Keeping one direction of a positive remainder for a hindered plane rotor

(a) A plane rotor has H = −d²/dθ² + V with V = −(1/4) cos θ + (1/4) cos 2θ, on 2π-periodic functions and in units of its rotational constant. E₀ is its lowest energy. Compare V with a solvable potential, then improve that bound by the Cauchy–Schwarz inequality.
(b) As in (a), with V = −(1/4) cos θ + (1/2) cos 2θ.

Bounds are rounded outwards (lower ones down, upper ones up). Percentages come from the rounded numbers as printed.

(a) The ground state has no node, so work among states even in θ. With c = cos θ ∈ [−1, 1], V = c²/2 − c/4 − 1/4.

Without V, H₀ has the levels n², with φ = 1 at energy e₀ = 0 and a gap Δ = 1 above it. The remainder P = V + 9/32 is nonnegative,
  V + 9/32 = c²/2 − c/4 + 1/32 = (1/2)(c − 1/4)² ≥ 0
and dropping it gives E₀ ≥ −9/32.

Keep instead P ≥ |Pφ⟩⟨Pφ|/⟨P⟩ and H₀ ≥ e₀ + Δ(1 − |φ⟩⟨φ|). Their sum exceeds e₀ by at least the lower eigenvalue δ of a 2 × 2 matrix on the span of φ and Pφ, with trace Δ + ⟨P²⟩/⟨P⟩ and determinant Δ⟨P⟩. Averaging over the normalized measure, ⟨cⁿ⁺²⟩/⟨cⁿ⟩ = (n + 1)/(n + 2) and odd moments vanish, so ⟨c²⟩ = 1/2 and ⟨c⁴⟩ = 3/8. Then
  ⟨P⟩ = ⟨c²/2 − c/4 + 1/32⟩ = 1/4 + 1/32 = 9/32
  ⟨P²⟩ = ⟨c⁴/4 − c³/4 + 3c²/32 − c/64 + 1/1024⟩ = 3/32 + 3/64 + 1/1024 = 145/1024
  trace = 1 + (145/1024)/(9/32) = 433/288 and determinant = 9/32
so E₀ ≥ −9/32 + δ = −9/32 + 433/576 − √((433/576)² − 9/32) > −0.0623. From above, φ itself gives E₀ ≤ −9/32 + 9/32 = 0.

Take ψ = 1 + c/5 − c²/5, so that ψ′ = (2c/5 − 1/5) sin θ. With ⟨c⁶⟩ = 5/16 as well,
  norm = ⟨c⁴/25 − 2c³/25 − 9c²/25 + 2c/5 + 1⟩ = 3/200 − 9/50 + 1 = 167/200
  kinetic = ⟨−4c⁴/25 + 4c³/25 + 3c²/25 − 4c/25 + 1/25⟩ = −3/50 + 3/50 + 1/25 = 1/25
  potential = ⟨c⁶/50 − c⁵/20 − 17c⁴/100 + 31c³/100 + 49c²/100 − 7c/20 − 1/4⟩ = 1/160 − 51/800 + 49/200 − 1/4 = −1/16
and E₀ ≤ (1/25 − 1/16)/(167/200) = −9/334 < −0.0269.

So −0.0623 ≤ E₀ ≤ −0.0269, a gap of 14% of the zero-point energy (0.248). Numerically (uncertified) E₀ ≈ −0.03323. On the same scale the lower bounds −0.2813 and −0.0623 miss it by 100% and 12%, and the upper bounds 0.0000 and −0.0269 by 13% and 2.6%. The projection recovers 88% of what dropping P lost.

(b) With c = cos θ ∈ [−1, 1], V = c² − c/4 − 1/2.

Without V, H₀ has the levels n², with φ = 1 at energy e₀ = 0 and a gap Δ = 1 above it. The remainder P = V + 33/64 is nonnegative,
  V + 33/64 = c² − c/4 + 1/64 = (c − 1/8)² ≥ 0
and dropping it gives E₀ ≥ −33/64.

Averaging over the normalized measure, ⟨cⁿ⁺²⟩/⟨cⁿ⟩ = (n + 1)/(n + 2) and odd moments vanish, so ⟨c²⟩ = 1/2 and ⟨c⁴⟩ = 3/8. Then
  ⟨P⟩ = ⟨c² − c/4 + 1/64⟩ = 1/2 + 1/64 = 33/64
  ⟨P²⟩ = ⟨c⁴ − c³/2 + 3c²/32 − c/128 + 1/4096⟩ = 3/8 + 3/64 + 1/4096 = 1729/4096
  trace = 1 + (1729/4096)/(33/64) = 3841/2112 and determinant = 33/64
so E₀ ≥ −33/64 + δ = −33/64 + 3841/4224 − √((3841/4224)² − 33/64) > −0.165. From above, φ itself gives E₀ ≤ −33/64 + 33/64 = 0.

Take ψ = 1 + c/4 − c²/4, so that ψ′ = (c/2 − 1/4) sin θ. With ⟨c⁶⟩ = 5/16 as well,
  norm = ⟨c⁴/16 − c³/8 − 7c²/16 + c/2 + 1⟩ = 3/128 − 7/32 + 1 = 103/128
  kinetic = ⟨−c⁴/4 + c³/4 + 3c²/16 − c/4 + 1/16⟩ = −3/32 + 3/32 + 1/16 = 1/16
  potential = ⟨c⁶/16 − 9c⁵/64 − 7c⁴/16 + 43c³/64 + 35c²/32 − c/2 − 1/2⟩ = 5/256 − 21/128 + 35/64 − 1/2 = −25/256
and E₀ ≤ (1/16 − 25/256)/(103/128) = −9/206 < −0.043.

So −0.165 ≤ E₀ ≤ −0.043, a gap of 26% of the zero-point energy (0.463). Numerically (uncertified) E₀ ≈ −0.0523. On the same scale the lower bounds −0.516 and −0.165 miss it by 100% and 24%, and the upper bounds 0.000 and −0.043 by 11% and 2.0%. The projection recovers 76% of what dropping P lost.